A particle in a convex heptagon

The vertices are A(3, 0), B(6, 0), C(8, 1), D(7, 6), E(3, 6), F(1, 5) and G(0, 1). Bound the lowest eigenvalue λ of the continuum −∇² with hard walls.

Bounds are rounded outwards (lower ones down, upper ones up), and mean energies are rounded up. Gaps and errors come from the printed bounds.

Each side has a linear function d that vanishes on it, and a point's distance from it is d/|∇d|.

side | function | length | value at (4, 3) | length/distance
AB | d₁ = y | 3 | 3 | 1
BC | d₂ = 2y + 6 − x | √5 | 8 | 5/8
CD | d₃ = 41 − 5x − y | √26 | 18 | 13/9
DE | d₄ = 6 − y | 4 | 3 | 4/3
EF | d₅ = x + 9 − 2y | √5 | 7 | 5/7
FG | d₆ = 4x + 1 − y | √17 | 14 | 17/14
GA | d₇ = x + 3y − 3 | √10 | 10 | 1

The area is S = 39, the perimeter P = 23.857, and the last column adds up to Q = 7.3313. As d₁ + d₄ = 6, the inradius is R ≤ 6/(1 + 1) ≤ 3.000. With j = 2.4048255… the first zero of J₀, the classical inequalities for convex regions give:

name | inequality | bound
Hersch | λ ≥ (π/2R)² | 0.2741
Makai | λ ≥ (πP/4S)² | 0.2308
Faber–Krahn | λ ≥ πj²/S | 0.4658
Pólya–Szegő | λ ≤ j²Q/2S | 0.5436
Pólya | λ ≤ (πP/2S)² | 0.9233

Next, |∇ψ|² = (∂yψ)² + (∂xψ)². The longest chords in these directions are 6×(0, 1) (between E and A) and 8×(1, 0) (between G and C). On a chord t×v, the squared derivative along v costs at least π²/t², so λ ≥ π²(1/36 + 1/64) ≥ 0.4283.

Barta's bound is the infimum of −∇²φ/φ for a positive φ. With φ = d₁^0.4 d₂^0.5 d₃^0.9 d₄^0.7 d₅^0.3 d₆^0.8 d₇^0.6 that ratio is

0.24/d₁² + 1.25/d₂² + 2.34/d₃² + 0.21/d₄² + 1.05/d₅² + 2.72/d₆² + 2.4/d₇² − 0.8/(d₁d₂) + 0.72/(d₁d₃) + 0.56/(d₁d₄) + 0.48/(d₁d₅) + 0.64/(d₁d₆) − 1.44/(d₁d₇) − 2.7/(d₂d₃) + 1.4/(d₂d₄) + 1.5/(d₂d₅) + 4.8/(d₂d₆) − 3/(d₂d₇) − 1.26/(d₃d₄) + 1.62/(d₃d₅) + 27.36/(d₃d₆) + 8.64/(d₃d₇) − 0.84/(d₄d₅) − 1.12/(d₄d₆) + 2.52/(d₄d₇) − 2.88/(d₅d₆) + 1.8/(d₅d₇) − 0.96/(d₆d₇).

Exact Bernstein coefficients on 14 triangles show it to be at least 0.39. At (4.2, 2.7), where d = (2.7, 7.2, 17.3, 3.3, 7.8, 15.1, 9.3), it is 0.3915. This bound is below Faber–Krahn's.

Crouzeix–Raviart elements prove λ₂ ≥ 1.11, so Temple's bound is mean − variance/(1.11 − mean). The trial states are d₁d₂d₃d₄d₅d₆d₇ times a polynomial. The mean energy and variance below belong to the polynomial that is best for Temple, and Rayleigh's upper bound has its own.

degree | terms | mean | variance | Temple | Rayleigh | gap/Rayleigh | time
0 | 1 | 0.5729 | 0.19085 | 0.2175 | 0.5729 | 62% | 6 ms
1 | 3 | 0.5634 | 0.1874 | 0.2205 | 0.5512 | 60% | 7 ms
2 | 6 | 0.56672 | 0.1668 | 0.2596 | 0.5169 | 50% | 8 ms
4 | 15 | 0.59296 | 0.144804 | 0.3128 | 0.5024 | 38% | 10 ms
6 | 28 | 0.5909 | 0.12875 | 0.3428 | 0.4977 | 31% | 20 ms
8 | 45 | 0.58606 | 0.11431 | 0.3678 | 0.4961 | 26% | 40 ms

Lehmann–Goerisch with 901 quintic finite-element functions gives 0.4947536 ≤ λ ≤ 0.4947540. Measured from the latter, Temple's error at degree 8 is about 94 times Rayleigh's. At A, with 161.6°, ψ grows as r^1.11, but these polynomials as r².